Weighted clusters for the spin-1/2 XXZ model on the line graph of the martini lattice, J = (−1, −1, −1), Δ = −2

Spins 1/2 sit on the infinite line graph of the martini lattice (a site on each of its bonds, with two sites joined if those bonds meet). Its 2D cell has six sites (A1 to A3, B1 to B3), and A2(1,−1) is A2 shifted by (1,−1) cells. Each cell's twelve bonds form three symmetry classes:
class 1, J₁ = −1: A1–B1, A1–B2, A2–B1, A2–B3, A3–B2, A3–B3 (making hexagons)
class 2, J₂ = −1: B1–B2, B1–B3, B2–B3 (making triangles)
class 3, J₃ = −1: A1–A2(1,−1), A1–A3(0,−1), A2–A3(−1,0) (making triangles)
H = Σ J (SˣᵢSˣⱼ + SʸᵢSʸⱼ + Δ SᶻᵢSᶻⱼ) counts each bond once, with Δ = −2 and ħ = 1. Bound the ground-state energy per site, e.

Bounds are rounded outwards (lower ones down, upper ones up). Gaps and percentages come from the printed numbers.

Let t₁, t₂, t₃ be the means of ⟨SˣSˣ + SʸSʸ⟩ over each class and z₁, z₂, z₃ those of ⟨SᶻSᶻ⟩ over each class. Then e = −t₁ − 0.5 t₂ − 0.5 t₃ + 2z₁ + z₂ + z₃. One bond splits by its total Sᶻ, with levels −1, 0, 0.5. Term by term, e ≥ −2 × 1 = −2.0000.

Any state bounds e from above. These repeat a unit along the given cell vectors, perhaps with commuting or disjoint gates on top, so that interval arithmetic can evaluate them on the infinite lattice.
optimized unit | repeated by | e ≤
six unentangled spins | (1,0) (0,1) | −0.5 + 10⁻⁶
six spins with 12 commuting gates exp(−iθSᶻSᶻ), one a bond, in local axes | (1,0) (0,1) | −0.7531
two 12-site clusters | (2,0) (0,2) | −0.7321
one 12-site cluster joined by two 4-site gates | (1,0) (1,−2) | −0.7822

For Anderson's cluster bound, spread one cell's total couplings, −6 for t₁, −3 for t₂, −3 for t₃, 12 for z₁, 6 for z₂ and 6 for z₃, over the matching terms in a cluster, to make an operator W. Averaged over its symmetry copies, ⟨W⟩ = 6e in the ground state, so e ≥ λ/6 for its lowest eigenvalue λ. The weights can be tuned, and other terms added with weights that cancel over equivalent places, since neither changes that average. These are six of 50 clusters tried with tuned weights, each the best trade-off of bound and simplicity in its size range, except V, picked as a weaker contrast:
I, A1 with its four neighbours and one further site: A1, B1, B2, B3, A3(0,−1), A2(1,−1)
II, A1 with its four neighbours and three further sites: A1, B1, B2, B3, A3(0,−1), A2(1,−1), A2, A3
III, A1 with two of its four neighbours and seven further sites: A1, B1, B2, B3, A2, A3, A2(1,0), A3(−1,0), A1(0,1), A1(−1,1)
IV, a class-2 triangle with its three neighbours and six further sites: B1, B2, B3, A1, A2, A3, A1(0,1), A2(1,0), A3(−1,0), A3(0,−1), A1(−1,1), A2(1,−1)
V, a class-3 triangle with its six neighbours and three further sites: A1, A3(0,−1), A2(1,−1), B1, B2, B2(0,−1), B3(0,−1), B1(1,−1), B3(1,−1), B3, B1(0,−1), B2(1,−1)
VI, B1 with its four neighbours and nine further sites: B1, B2, B3, A3, A1, A2, A3(−1,0), A3(0,−1), A1(−1,1), A2(1,−1), A1(0,1), A2(1,0), B2(−1,0), B3(0,−1)

The table has certified lower bounds on e, with the number of free weights in brackets. The gap is from a row's best bound to the best trial state's energy, relative to that energy's magnitude, 0.7822.
cluster | sites | bonds by class | equal weights | tuned weights | added pair terms | added four-site terms | gap | seconds
I | 6 | 2+3+3 | −1.0717 | −0.8704 (4) | none free | none free | 11% | 0.2
II | 8 | 6+3+3 | −0.8864 | −0.8369 (8) | −0.8360 (12) | −0.8347 (62) | 6.7% | 0.7
III | 10 | 6+3+6 | −0.8732 | −0.8236 (10) | −0.8159 (24) | not run | 4.3% | 0.9
IV | 12 | 6+3+9 | −0.8659 | −0.8150 (2) | none free | not run | 4.2% | 1
V | 12 | 6+9+3 | −0.9507 | −0.8471 (2) | none free | not run | 8.3% | 1
VI | 14 | 8+3+9 | −0.9262 | −0.8123 (16) | −0.8095 (56) | not run | 3.5% | 43
On VI, tuned weights close 79% of the gap from −0.9262 and added pair terms 1.9%. The 10 sites of III beat the 12 of V by 0.0312.

Number the sites of IV from 1 to 12. Each row's terms share its weight evenly.
for | terms | equal weight | mean in a ground state of that W | tuned weight
t₁ | 1–4, 1–5, 2–4, 2–6, 3–5, 3–6 | −6 | 0.312 | −6
t₂ | 1–2, 1–3, 2–3 | −3 | 0.247 | −3
t₃ | 4–10, 4–12, 5–9, 5–11, 6–7, 6–8 | −2 | 0.156 | −3.8
t₃ | 7–8, 9–11, 10–12 | −1 | 0.466 | 0.8
z₁ | 1–4, 1–5, 2–4, 2–6, 3–5, 3–6 | 12 | −0.092 | 12
z₂ | 1–2, 1–3, 2–3 | 6 | −0.035 | 6
z₃ | 4–10, 4–12, 5–9, 5–11, 6–7, 6–8 | 4 | −0.015 | 4.2
z₃ | 7–8, 9–11, 10–12 | 2 | −0.216 | 1.8
Equal weights let z₃ be −0.216 on 7–8 but −0.015 on the equivalent 4–10. Tuning gives these two terms the weights 0.60 and 0.70, and both means become −0.070 in a mixture of the tuned W's lowest states. For total Sᶻ = 0, 1, 2, 3, 4, W's lowest levels are −4.8902, −4.8396, −4.6629, −4.0308, −2.5042, and no other sector goes below the least of them. With these rounded weights, interval Cholesky factorization proves W ≥ −4.8902, so e ≥ −0.8151. The table's −0.8150 comes from a separate certificate, with the weights tuned to seven decimals.

The best lower bound is the table's entry for VI with added pair terms, whose certificate isn't printed. So −0.8095 ≤ e ≤ −0.7822, which is 0.2822 to 0.3095 below the unentangled state's −0.5. Diagonalizing 12 sites with periods (1,0) (1,−2) gives an uncertified −0.8173, which the lower bound rules out for the infinite lattice.
uncertified mean | optimum of cluster VI | best trial state | difference × coefficient in e
t₁ | 0.2655 | 0.2580 | 0.0075
t₂ | 0.2768 | 0.2786 | −0.0009
t₃ | 0.2635 | 0.2445 | 0.0095
z₁ | −0.0737 | −0.0699 | 0.0076
z₂ | −0.0580 | −0.0574 | 0.0006
z₃ | −0.0684 | −0.0654 | 0.0030
The last column adds up to 0.0273, which is cluster VI's gap.

Retuning cluster IV, without added terms, at other values of Δ gives these bounds, beside some of its uncertified means:
Δ | e ≥ | z₁ | z₂ | z₃
−3.5 | −1.0307 | −0.08 | −0.06 | −0.07
−3 | −0.9568 | −0.08 | −0.06 | −0.07
−2.5 | −0.8848 | −0.08 | −0.06 | −0.07
−1.5 | −0.7482 | −0.07 | −0.05 | −0.07
−1 | −0.6850 | −0.06 | −0.05 | −0.06
0 | −0.5745 | −0.05 | −0.05 | −0.05
Used as a trial state at another Δ, the original ground state has energy e + (−z₁ − 0.5 z₂ − 0.5 z₃)(Δ + 2), which can't be below that row's bound. Since e ≤ −0.7822, Δ = 0 gives z₁ + 0.5 z₂ + 0.5 z₃ ≤ (−0.5745 + 0.7822)/(−2) ≤ −0.103 and Δ = −3.5 gives z₁ + 0.5 z₂ + 0.5 z₃ ≥ (−1.0307 + 0.7822)/1.5 ≥ −0.166.